Is there a gap in a qutrit chain with the moves 01 ↔ 02 ↔ 12 and 10 ↔ 21?

Each site of an infinite chain has the states |0⟩, |1⟩, |2⟩, and H = Σhᵢ, where hᵢ acts on 2 consecutive sites as P₁ + P₂, with orthogonal projectors on
P₁: 2|01⟩ − |02⟩ + 2|12⟩
P₂: 3|10⟩ − |21⟩
Bound Δ, the infimum of the positive spectrum over all finite defects and domain walls between zero-energy states.

All bounds are rounded outwards (lower ones down, upper ones up). The percentage width comes from the printed bounds, as does the percentage after “at least”, which is rounded down.

Up to period 3, the repeating patterns on which no term acts are 0, 1 and 2.

Upper bounds. H maps a finite defect in such patterns only to other shapes and positions of it, and any positive level among these is at least Δ (z is the Bloch phase per step, tried at ±1). A search of hundreds of defects for low levels gave these examples:
- …222 1 000… only hops, in steps of 1. On it 10H = 10 − 3z − 3z⁻¹. At z = 1 this is 2/5.
- …000 222… and …000 1 222… form a closed class, which travels in steps of 1. On it 9H = [[1,−2−2z], [−2−2z⁻¹,8+4z+4z⁻¹]]. At z = −1 there is 1 zero mode, and the next level is 1/9.
- …000 10 222… reaches more than 1000 shapes. Keeping 3, 10, 40, 200, 1000 of them, always adding the narrowest neighbour (widths up to 2, 3, 5, 9, 17), and minimizing ⟨H²⟩/⟨H⟩, which ignores zero modes, gives Δ ≤ 0.771, 0.139, 0.0758, 0.0496, 0.0486, the last at z = 1.

On 3 sites, h₁+h₂ splits the strings on which it acts into connected classes:
001 002 012 022 122: [[4,−2,4,0,0], [−2,1,−2,0,0], [4,−2,8,−2,4], [0,0,−2,1,−2], [0,0,4,−2,4]]/9, eigenvalues 0 (×3), 5/9, 13/9
010 011 020 021 110 120 121: [[121,0,−20,−27,0,40,0], [0,40,0,−20,0,0,40], [−20,0,10,0,0,−20,0], [−27,−20,0,19,0,0,−20], [0,0,0,0,81,0,−27], [40,0,−20,0,0,40,0], [0,40,0,−20,−27,0,49]]/90, characteristic polynomial x³(450x⁴ − 1800x³ + 2495x² − 1390x + 253), eigenvalues 0 (×3), 0.358, 0.792, 1.21, 1.64
100 210 221: [[9,−3,0], [−3,10,−3], [0,−3,1]]/10, eigenvalues 0, 7/10, 13/10
101 102 112 201 202 211 212: [[121,−20,40,0,0,−27,0], [−20,91,−20,0,0,0,−27], [40,−20,40,0,0,0,0], [0,0,0,40,−20,0,40], [0,0,0,−20,10,0,−20], [−27,0,0,0,0,9,0], [0,−27,0,40,−20,0,49]]/90, characteristic polynomial x³(450x⁴ − 1800x³ + 2455x² − 1310x + 213), eigenvalues 0 (×3), 0.286, 0.813, 1.19, 1.71

Lower bounds. Let εₘ be the least nonzero level of m consecutive terms with open ends. Terms more than 1 apart commute, so their products are ≥ 0, and ‖h‖ ≤ 1. Squaring the block and adding its translates, as Knabe did, then gives Δ ≥ (mεₘ − 1)/(m − 1), which no length below makes positive. More flexibly, a semidefinite program makes Σᵢⱼhᵢhⱼ/(m − |i − j|) − γΣhᵢ/m + Y⊗1 − 1⊗Y ≥ 0 on the block, where Y acts on the excited states of m − 1 terms, within each class of strings that they connect. Over all translates Y cancels and only distant products are missing, so H² ≥ γH and Δ ≥ γ.
m | largest matrix | εₘ ≥ | in the class of | unknowns in Y | γ | seconds
2 | 7 | 0.2861 | 101 | 2 | fails (≈ −0.36) | 0.01
3 | 17 | 0.1401 | 0101 | 26 | fails (≈ −0.037) | 0.02
4 | 49 | 0.0968 | 00101 | 276 | 0.0204 | 0.1
5 | 129 | 0.0762 | 000101 | 2744 | 0.0362 | 4

What mattered at m = 4. Each version of that inequality is limited by a worst block state (uncertified), whose products at distance 0, 1, … add up to about the best γ, in units of its energy. With Y = 0 it has 8, 30, 43, 19% of its energy on successive terms, whereas Y forces equal shares.
version | % of its energy in the leading parts of h | products by distance | γ
Y = 0 | P₁: 54, P₂: 46 | 1.000, −1.228, 0.045, 0.002 | none
no products beyond distance 1 | P₂: 51, P₁: 49 | 1.000, −1.152 | none
full | P₁: 59, P₂: 41 | 1.0000, −1.0204, 0.0382, 0.0026 | 0.0204

So 0.0362 ≤ Δ ≤ 0.0486, a width of 26% of the upper bound. The level ε₅ exceeds Δ by at least 56%.